Building Bazley's bound for ¹Σ⁺, ³Σ⁺ and ³Π in LiHeH₂⁵⁺ (line, R = 2.5 bohr)

Two electrons move in the continuum around fixed nuclei: He, H(1), Li and H(2) lie on a line in that order, with spacing R, where R = 2.5. In atomic units Ĥ = h₁ + h₂ + 1/r₁₂, with h = −∇²/2 − 2/r_He − 1/r_H(1) − 3/r_Li − 1/r_H(2). Energies omit the nuclear repulsion, 2/2.5 + 2·3/2.5 + 1/5 + 6/5 + 2/7.5 ≈ 4.867. The point group is C∞v, of whose rotations about the z axis only multiples of 45° are used to sort the states. In each of the sectors ¹Σ⁺ (totally symmetric), ³Σ⁺ and ³Π (transforming like x), the levels are E₀ ≤ E₁ ≤ …, with each multiplet counted once. Which configurations carry the lower bound on E₀?

Bounds are rounded outwards (lower ones down, upper ones up). Gaps and percentages come from the printed numbers.

The states of h below −1.12 are counted by the eigenvalues above 1 of its Birman–Schwinger kernel. Expanding that in 2024 Sturmians, with a bound on the rest, shows that eigenvalue number 25 is at most 0.967, so there are only 24: 10×σ + 5×π + 2×δ. Gaussian orbitals |i⟩ approximate those, and 5×σ + π more, marked °, allow for correlation. Bounds on their residuals prove h ≥ Σ eᵢ|i⟩⟨i| − 1.12(1 − P), where P projects on all 31. These are the main ones used below, with their radius about the centre of charge, their mean inverse distance from each kind of centre (which shows where they sit) and their e:

orbital | √⟨r²⟩ | ⟨1/r_He⟩ | ⟨1/r_H(1)⟩ | ⟨1/r_Li⟩ | ⟨1/r_H(2)⟩ | e
1σ | 1.54 | 0.20 | 0.40 | 3.00 | 0.40 | −5.702
2σ | 3.55 | 1.94 | 0.44 | 0.21 | 0.14 | −3.156
3σ | 1.61 | 0.38 | 1.01 | 0.57 | 0.25 | −2.684
4σ | 3.16 | 0.17 | 0.29 | 0.69 | 0.81 | −2.377
1π | 2.1 | 0.20 | 0.39 | 0.78 | 0.35 | −2.252
5σ | 2.1 | 0.41 | 0.72 | 0.65 | 0.25 | −2.047
6σ | 3.5 | 0.20 | 0.31 | 0.52 | 0.79 | −1.739
2π | 2.9 | 0.38 | 0.49 | 0.35 | 0.22 | −1.735
3π | 3.6 | 0.38 | 0.34 | 0.34 | 0.29 | −1.478
8σ | 4.5 | 0.47 | 0.34 | 0.28 | 0.21 | −1.366
4π | 3.9 | 0.24 | 0.28 | 0.41 | 0.29 | −1.348
10σ | 4.1 | 0.32 | 0.39 | 0.40 | 0.26 | −1.244
6π° | 2.5 | 0.20 | 0.36 | 1.35 | 0.35 | −0.677
12σ° | 2.9 | 1.04 | 1.15 | 0.73 | 0.34 | −0.649
14σ° | 2.7 | 0.34 | 0.45 | 2.47 | 0.39 | −0.299

Without repulsion a configuration has its bare energy, the sum of its e. A state with an electron outside P is only known to lie above −5.702 − 1.12 = −6.822, a ceiling on every bound from these orbitals. Bazley's projection restores part of the repulsion: by Cauchy–Schwarz, 1/r₁₂ is at least the operator that is (Q r₁₂ Q)⁻¹ on a set Q of configurations and 0 elsewhere, so that replacement lowers every level. A bound is set either by an eigenvalue of the matrix inside Q or by something left outside. Q starts from the lowest configuration. Each later step adds the lowest one outside if that holds the bound down, and otherwise the one that gains most at that step. The first few give a certificate: with their bare energies D on a diagonal and a rounded matrix M ≥ Q r₁₂ Q, completing squares in D + M⁻¹ − x leaves as many negative ones as there are eigenvalues below x. That is done with the exact M⁻¹ and shown rounded, without terms under 0.0005, and rounding M and x can leave it a little below the table's row for the same configurations. The conclusions use each table's last row, and not these short certificates.

¹Σ⁺ has 15·16/2 (σ⊗σ) + 6·7/2 (π⊗π) + 2·3/2 (δ⊗δ) = 144 configurations. From above, 128 correlated Gaussians give −9.6819, which leaves 1.7221 to recover from bare (1σ)².

added to Q | its bare energy | bound set by | E₀ ≥ | recovered
(1σ)² | −5.702 − 5.702 = −11.404 | Q's matrix | −10.034 | 79.6%
1σ 14σ° | −5.702 − 0.299 = −6.001 | Q's matrix | −10.012 | 80.8%
1σ 4σ | −5.702 − 2.377 = −8.079 | Q's matrix | −9.993 | 81.9%
1σ 5σ | −5.702 − 2.047 = −7.749 | Q's matrix | −9.975 | 83.0%
1σ 10σ | −5.702 − 1.244 = −6.946 | Q's matrix | −9.953 | 84.3%
1σ 12σ° | −5.702 − 0.649 = −6.351 | Q's matrix | −9.938 | 85.1%
1σ 3σ | −5.702 − 2.684 = −8.386 | Q's matrix | −9.923 | 86.0%
all 144 |  | Q's matrix | −9.835 | 91.1%

For the first three, with x = −9.994:

rows of M | rows of M⁻¹, to four decimals | diagonal of D + M⁻¹ − x
0.730  −0.153  −0.145 | 1.4194  0.1272  0.1150 | 0.0094
−0.153  1.871  −0.181 | 0.1272  0.5506  0.0594 | 4.5436
−0.145  −0.181  1.989 | 0.1150  0.0594  0.5166 | 2.4316

The quadratic form is about 4.544(v₂ + 0.028v₁ + 0.013v₃)² + 2.431(v₃ + 0.047v₁)² + 0.0005v₁². Outside Q nothing is below 1σ 2σ at −8.858, so E₀ ≥ −9.994, against the table's −9.993.

³Σ⁺ has 15·14/2 (σ⊗σ) + 6·5/2 (π⊗π) + 2·1/2 (δ⊗δ) = 121 configurations. From above, 256 correlated Gaussians give −8.6470, which leaves 0.2110 to recover from bare 1σ 2σ.

added to Q | its bare energy | bound set by | E₀ ≥ | recovered
1σ 2σ | −5.702 − 3.156 = −8.858 | Q's matrix | −8.656 | 95.7%
1σ 3σ | −5.702 − 2.684 = −8.386 | Q's matrix | −8.655 | 96.2%
1σ 8σ | −5.702 − 1.366 = −7.068 | Q's matrix | −8.654 | 96.7%
1σ 5σ | −5.702 − 2.047 = −7.749 | Q's matrix | −8.654 | 96.7%
2σ 3σ | −3.156 − 2.684 = −5.840 | Q's matrix | −8.653 | 97.2%
2σ 4σ | −3.156 − 2.377 = −5.533 | Q's matrix | −8.653 | 97.2%
2σ 6σ | −3.156 − 1.739 = −4.895 | Q's matrix | −8.653 | 97.2%
all 121 |  | Q's matrix | −8.653 | 97.2%

For the first three, with x = −8.655:

rows of M | rows of M⁻¹, to four decimals | diagonal of D + M⁻¹ − x
4.94  −0.38  −0.28 | 0.2056  0.0330  0.0107 | 0.0026
−0.38  2.33  0.12 | 0.0330  0.4350  −0.0086 | 0.7040
−0.28  0.12  4.99 | 0.0107  −0.0086  0.2012 | 1.7882

The quadratic form is about 1.788(v₃ + 0.006v₁ − 0.005v₂)² + 0.704(v₂ + 0.047v₁)² + 0.0010v₁². Outside Q nothing is below 1σ 4σ at −8.079, so E₀ ≥ −8.655, against the table's −8.654.

³Π has 15·6 (σ⊗π) + 6·2 (π⊗δ) = 102 configurations. From above, 256 correlated Gaussians give −7.3245, which leaves 0.6295 to recover from bare 1σ 1π.

added to Q | its bare energy | bound set by | E₀ ≥ | recovered
1σ 1π | −5.702 − 2.252 = −7.954 | 1σ 2π | −7.437 | 82.1%
1σ 2π | −5.702 − 1.735 = −7.437 | Q's matrix | −7.374 | 92.1%
1σ 4π | −5.702 − 1.348 = −7.050 | Q's matrix | −7.364 | 93.7%
1σ 6π° | −5.702 − 0.677 = −6.379 | Q's matrix | −7.355 | 95.2%
4σ 1π | −2.377 − 2.252 = −4.629 | Q's matrix | −7.354 | 95.3%
1π 5σ | −2.252 − 2.047 = −4.299 | Q's matrix | −7.352 | 95.6%
1σ 3π | −5.702 − 1.478 = −7.180 | Q's matrix | −7.351 | 95.8%
all 102 |  | Q's matrix | −7.339 | 97.7%

For the first three, with x = −7.365:

rows of M | rows of M⁻¹, to four decimals | diagonal of D + M⁻¹ − x
1.717  −0.301  −0.458 | 0.6165  0.0624  0.0870 | 0.0275
−0.301  3.478  −0.362 | 0.0624  0.2970  0.0388 | 0.2250
−0.458  −0.362  3.507 | 0.0870  0.0388  0.3005 | 0.6155

The quadratic form is about 0.616(v₃ + 0.141v₁ + 0.063v₂)² + 0.223(v₂ + 0.256v₁)² + 0.0007v₁². Outside Q nothing is below 1σ 3π at −7.180, so E₀ ≥ −7.365, against the table's −7.364.

Taking out of the full Q every configuration with an orbital of one symmetry lowers the bounds by:

orbitals | ¹Σ⁺ | ³Σ⁺ | ³Π
σ | 1.569 (to bare (1σ)²) | 0.205 (to bare 1σ 2σ) | 0.615 (to bare 1σ 1π)
π | 0.033 | under 0.001 | 0.615 (to bare 1σ 1π)
δ | under 0.001 | under 0.001 | 0.002

The full bounds took 21 s. In the vector that attains each (uncertified), the slack comes from the projected repulsion and from replacing h by e. Those two parts reach from the unrounded bound up to that vector's own true energy, and so need not add up to the gap to the Gaussians' upper bound. That gap is also given relative to the ionization energy (the ion's ground energy, from a separate trial function, less this level's upper bound: −5.700 + 9.681 = 3.981 for ¹Σ⁺, −5.700 + 8.647 = 2.947 for ³Σ⁺, −5.700 + 7.324 = 1.624 for ³Π).

sector | leading weights | true − projected repulsion | ⟨h₁ + h₂⟩ − bare | gap
¹Σ⁺ | (1σ)² 0.980, 1σ 4σ 0.0053, 1σ 5σ 0.0039 | 1.6484 − 1.4884 = 0.1600 | 0.0141 | 0.1531 (3.8%)
³Σ⁺ | 1σ 2σ 0.997, 1σ 3σ 0.0019 | 0.2052 − 0.2047 = 0.0005 | 0.0047 | 0.0060 (0.20%)
³Π | 1σ 1π 0.882, 1σ 2π 0.084, 1σ 4π 0.024 | 0.5504 − 0.5382 = 0.0122 | 0.0080 | 0.0145 (0.89%)